How a potential on C4 polarizes the rest of 3-borylfuran

3-Borylfuran, C₄H₅BO, is the planar ring O–CH–C(BH₂)–CH–CH, numbered 1 to 5 in that order, with B6 on C3. The ring atoms lie on a circle in the yz plane, with z pointing from its centre to O1 and numbers increasing from +z towards +y, and outside bonds are radial (120° angles within substituents). It has O1–C2 = 1.33, C2–C3 = 1.39, C3–C4 = 1.45, C4–C5 = 1.37, C5–O1 = 1.35, C3–B6 = 1.53, C–H = 1.09 and B–H = 1.19 Å. Ĥ is the Coulomb Hamiltonian of 6 π electrons (36 more are frozen) in 6 orbitals: π₁² π₂² π₃² of Hartree–Fock (RHF) in cc-pVDZ, and the 3 virtual π combinations closest to the STO-3G space. Its rounded integrals define a finite-basis problem, not the continuum one. Energies are in Eh, with totals counted from E(RHF) = −253.901 Eh. The Fock levels are π₁ −0.649 (64% on O1), π₂ −0.397 (36% on C3), π₃ −0.325 (37% on C5), π₄ 0.171 (58% on B6), π₅ 0.270 (41% on C5) and π₆ 0.405 (40% on C3). Percentages are uncertified weights of orbitals on atoms and, below, of vectors in excitations i → a of the RHF determinant (only the largest are listed).

ψ is the lowest of 175 ¹A′ states (in Cs), with energy E₀. Let O_b be the number of π electrons on atom b, in Löwdin-orthogonalized projections of the valence STO-3G functions. Adding −εO_a to Ĥ, where a is C4, changes ⟨O_b⟩ by εR_b to first order. Bound R_b, first when b is C5. Bounds are rounded outwards. Widths are taken from the printed bounds; other table entries, intermediate steps and diagnostics use unrounded values.

As an exception, the self-response's ratio to the uncoupled one comes from the printed numbers. Its range is rounded outwards.

R_b = 2⟨f|K⁻¹|g⟩, where K = Ĥ − E₀, and f and g are the parts of O_aψ and O_bψ orthogonal to ψ. An untimed diagonalization, then verified, supplies ψ and the gap in K ⪰ Δ for each symmetry in which f has a part:
symmetry | states | lowest state | Δ | f consists of | ‖f‖ | ‖g‖ | ⟨f, g⟩
¹A′ | 174 | 59% π₃ → π₄ | 0.282 | 34% π₂ → π₅ and 26% π₂ → π₆ | 0.6011 | 0.5977 | −0.246

For any x and y, with residuals r = f − Kx and s = g − Ky, J = ⟨f, y⟩ + ⟨x, s⟩ is off by ⟨r|K⁻¹|s⟩. As ‖2K⁻¹ − 1/Δ‖ ≤ 1/Δ, R_b lies in 2J + (⟨r, s⟩ ± ‖r‖‖s‖)/Δ (Barnsley–Robinson). With x = y = 0 this is (−0.2460 ± 0.6011×0.5977)/0.282 ≈ [−2.15, 0.41]. Taking x = f/ω, with f's mean excitation energy ω = 0.513, and y likewise, gives −0.9616 + (−0.01279 ± 0.1205×0.1490)/0.282 ≈ [−1.08, −0.94]. Later rows make J stationary in larger spaces: the span of O_cψ over all atoms c, or excitations of the determinant. Widths are relative to the uncertified R_b = −1.01.
x and y | dimension | ms | 2J | centre shift | ± | R_b | relative width | R_a
x = y = 0 | 0 | 0.4 | 0 | −0.872 | 1.274 | [−2.15, 0.41] | 253% | [0.00, 2.57]
x ∝ f, y ∝ g | 1 | 0.3 | −0.962 | −0.045 | 0.064 | [−1.08, −0.94] | 14% | [1.40, 1.52]
span of all O_cψ | 5 | 0.4 | −0.963 | −0.045 | 0.058 | [−1.07, −0.94] | 13% | [1.412, 1.508]
singles | 9 | 0.5 | −0.928 | −0.161 | 0.31 | [−1.40, −0.77] | 62% | [1.31, 1.92]
up to doubles | 54 | 0.4 | −0.945 | −0.151 | 0.2 | [−1.30, −0.89] | 41% | [1.37, 1.79]
up to triples | 119 | 0.6 | −1.0088 | −0.0019 | 0.0063 | [−1.017, −1.004] | 1.3% | [1.460, 1.471]
up to quadruples | 164 | 0.8 | −1.009294 | −0.000184 | 0.000205 | [−1.00969, −1.00927] | 0.042% | [1.46172, 1.46207]

The 5 vectors made from the correlated ψ give an interval 3.2 times narrower than the 54 excitations of the determinant.

For all atoms, beside the uncertified sum over uncoupled RHF orbitals:
b | bonds from C4 | ⟨f, g⟩ | uncoupled | x ∝ f, y ∝ g | span of all O_cψ | up to quadruples | first of all the trial spaces to fix the sign
C4 | 0 | 0.3613 | 1.435 | [1.40, 1.52] | [1.412, 1.508] | [1.46172, 1.46207] | x ∝ f, y ∝ g
C3 | 1 | −0.0998 | −0.226 | [−0.44, −0.32] | [−0.44, −0.33] | [−0.38440, −0.38392] | x ∝ f, y ∝ g
C5 | 1 | −0.2460 | −1.056 | [−1.08, −0.94] | [−1.07, −0.94] | [−1.00969, −1.00927] | x ∝ f, y ∝ g
O1 | 2 | −0.0104 | −0.104 | [−0.11, 0.01] | [−0.098, 0.001] | [−0.04215, −0.04154] | up to triples
C2 | 2 | 0.0034 | −0.023 | [−0.03, 0.14] | [−0.01, 0.14] | [0.05457, 0.05495] | up to triples
B6 | 2 | −0.0085 | −0.026 | [−0.122, −0.033] | [−0.111, −0.057] | [−0.08163, −0.08072] | x ∝ f, y ∝ g

Alternation of the sign with the number of bonds provably fails at O1 and B6. The uncoupled estimate has the wrong sign at C2. By the best bounds on R_a, the self-response is 1.01 to 1.02 times the uncoupled one.